Choosing moments to bound the energy of a seven-site cluster with 13 bonds in the Hubbard model

The seven sites have one orbital each, and the 13 bonds are 1–2–…–7, 1–3, 1–4, 1–6, 2–6, 3–5, 3–7 and 4–6. The Hamiltonian is H = −t Σ hᵢⱼ + U Σ nᵢ↑nᵢ↓, where hᵢⱼ = Σσ (c†ᵢσ cⱼσ + h.c.) hops along a bond. Here t = 1 and U = 8, so energies are in units of t.

E₀ is the lowest energy of this finite lattice model with four electrons. Which of nine families of constraints raise a lower bound on it most?

Bounds are rounded outwards (lower ones down, upper ones up), and in the table of candidates, shares between 1.5% and 2% are rounded down. Unless stated otherwise, gaps and percentages come from the printed numbers.

The one-electron levels are −3.910, −0.618, −0.342, 0, 0.554, 1.618 and 2.699, so four free electrons close a shell below a gap of 0.276, at a total of −9.06. With the interaction, the best determinant found, with Sᶻ = 1, gives E₀ ≤ −6.276, and a Lanczos vector of spin 1 over 441 determinants gives E₀ ≤ −7.206. Their difference, 0.930, serves as the correlation energy.

A ground state makes the matrix ⟨A†B⟩ positive semidefinite for A, B in any list of operators, and has ⟨A†(Σnᵢ − 4)⟩ = 0, so the least ⟨H⟩ under these conditions is a lower bound. The first list has 1, cᵢσ, nᵢ, nᵢ↑nᵢ↓, cᵢ↑cᵢ↓, the spins Sᵢ and their adjoints. Averaging over spin rotations and the four permutations of the sites that preserve H leaves 75 unknown moments, and the bound is −9.057, which up to rounding is no better than dropping the interaction. No state has the optimal moments found. They make site 2 empty, single and double with probabilities p₀ = 0.058, p₁ = 0.942 and p₂ = 0.000, for which Cauchy–Schwarz limits √(⟨h₁₂⟩² + ⟨h₂₃⟩² + ⟨h₂₆⟩²) to √(8p₁)(√p₀ + √p₂) = 0.66, yet they have √(1.444² + 0.581² + 0.581²) = 1.66.

At site 2 the equations of motion are
  [c₂↑, H] = −c₁↑ − c₃↑ − c₆↑ + 8n₂↓c₂↑,
  [n₂↓c₂↑, H] = 8n₂↓c₂↑ − (n₂↓c₁↑ − S⁻₂c₁↓ + c†₁↓c₂↑c₂↓) − (n₂↓c₃↑ − S⁻₂c₃↓ + c†₃↓c₂↑c₂↓) − (n₂↓c₆↑ − S⁻₂c₆↓ + c†₆↓c₂↑c₂↓).
They suggest some of these nine candidates, each taken together with adjoints, spin-rotated images and i ↔ j:
- Hubbard operators: nᵢ↓cᵢ↑ on the 7 sites
- bond hops: c†ᵢσ cⱼσ′ on the 13 bonds
- spin-dressed electrons: Sᶻᵢcⱼ↑ + S⁻ᵢcⱼ↓ on the 13 bonds
- charge-dressed electrons: nᵢcⱼ↑ on the 13 bonds
- spin-3/2 operators: S⁺ᵢcⱼ↓ on the 13 bonds
- assisted hops: Σσ (nᵢ,−σ − ½)c†ᵢσ cⱼσ on the 13 bonds
- distant spin dressings: Sᶻᵢcₖ↑ + S⁻ᵢcₖ↓ on the 8 pairs i, k two bonds apart
- two-site density matrices: ρ ⪰ 0 on the 13 bonds
- three-site density matrices: ρ ⪰ 0 on the 27 connected triples

Each round tries every candidate left. The table gives the share of the remaining gap that it closes, and the best is kept. A row ends when its family is kept. Nothing tried in round 6 reaches 2%, so we stop there. Figures for sets whose bounds aren't printed use unrounded values.

candidate | round 1 | round 2 | round 3 | round 4 | round 5 | round 6
Hubbard operators | 54%
bond hops | 30% | 22% | 3% | 5% | 4% | 1%
spin-dressed electrons | 0% | 67%
charge-dressed electrons | 8% | 32% | 19% | 34% | 30%
spin-3/2 operators | 0% | 0% | 7% | 4% | 1% | 0.4%
assisted hops | 24% | 13% | 1% | 5% | 3% | 1.7%
distant spin dressings | 0% | 60% | 66%
two-site density matrices | 19% | 20% | 1% | 5% | 0% | 0%
three-site density matrices | 41% | 64% | 37% | 34%

round | added | moments | largest block | seconds for the kept set | E₀ ≥ | gap/correlation energy
1 | Hubbard operators | 102 | 8 | 0.03 | −8.050 | 91%
2 | spin-dressed electrons | 251 | 17 | 0.2 | −7.482 | 30%
3 | distant spin dressings | 409 | 25 | 0.3 | −7.301 | 10%
4 | three-site density matrices | 839 | 25 | 1.2 | −7.269 | 6.8%
5 | charge-dressed electrons | 1001 | 34 | 1.7 | −7.250 | 4.7%

The spin-dressed electrons work together with the Hubbard operators: they raise the bound by under 0.001 in round 1, but by 0.568 in round 2. Once the spin-dressed electrons are in, the gain from three-site density matrices falls from 0.543 to 0.101. Leaving one family out of the final set multiplies its gap by 16 (Hubbard operators), 3.6 (spin-dressed electrons), 3.1 (distant spin dressings), 1.43 (three-site density matrices) and 1.43 (charge-dressed electrons).

Here are some uncertified moments of the optima found, beside the symmetry-averaged trial state's. Spin correlations are left out where the energy needn't fix them yet.

moment | round 1 | round 2 | round 5 | trial state
⟨n₁⟩ | 0.573 | 0.532 | 0.528 | 0.520
⟨n₂⟩ | 0.632 | 0.604 | 0.622 | 0.621
⟨n₃⟩ | 0.415 | 0.450 | 0.424 | 0.424
⟨n₇⟩ | 0.760 | 0.828 | 0.851 | 0.871
⟨n₁↑n₁↓⟩ | 0.011 | 0.015 | 0.017 | 0.018
⟨n₂↑n₂↓⟩ | 0.007 | 0.010 | 0.013 | 0.013
⟨n₃↑n₃↓⟩ | 0.011 | 0.010 | 0.012 | 0.012
⟨n₇↑n₇↓⟩ | 0.005 | 0.007 | 0.007 | 0.008
⟨h₁₂⟩ | 1.086 | 0.918 | 0.900 | 0.911
⟨h₁₃⟩ | 0.613 | 0.605 | 0.626 | 0.639
⟨h₁₄⟩ | 0.543 | 0.592 | 0.584 | 0.560
⟨h₂₃⟩ | 0.540 | 0.535 | 0.520 | 0.514
⟨h₃₇⟩ | 0.615 | 0.555 | 0.505 | 0.486
⟨S₁·S₂⟩ | – | −0.092 | −0.111 | −0.113
⟨S₁·S₃⟩ | – | −0.055 | −0.053 | −0.055
⟨S₁·S₄⟩ | – | −0.069 | −0.033 | −0.032
⟨S₂·S₃⟩ | – | −0.050 | −0.037 | −0.036
⟨S₃·S₇⟩ | – | −0.047 | −0.038 | −0.039

With the multipliers checked in interval arithmetic, the families kept give −7.250 ≤ E₀ ≤ −7.206. For other values of U, here is the bracket with the first list and Hubbard operators, and the share of it that one more family closes.

U | −8 | −2 | 1 | 2 | 4 | 16
E₀ ≤ | −19.335 | −10.829 | −8.442 | −8.161 | −7.730 | −6.728
E₀ ≥ | −20.112 | −11.193 | −8.694 | −8.566 | −8.358 | −7.695
bond hops | 0% | 0% | 20% | 25% | 24% | 20%
spin-dressed electrons | 7% | 24% | 64% | 72% | 71% | 63%
charge-dressed electrons | 31% | 38% | 32% | 36% | 34% | 32%
spin-3/2 operators | 0% | 0% | 0% | 0% | 0% | 0%
assisted hops | 0% | 1% | 7% | 9% | 11% | 16%
distant spin dressings | 22% | 43% | 57% | 65% | 64% | 49%
two-site density matrices | 1% | 3% | 11% | 17% | 20% | 18%
three-site density matrices | 62% | 44% | 50% | 60% | 64% | 63%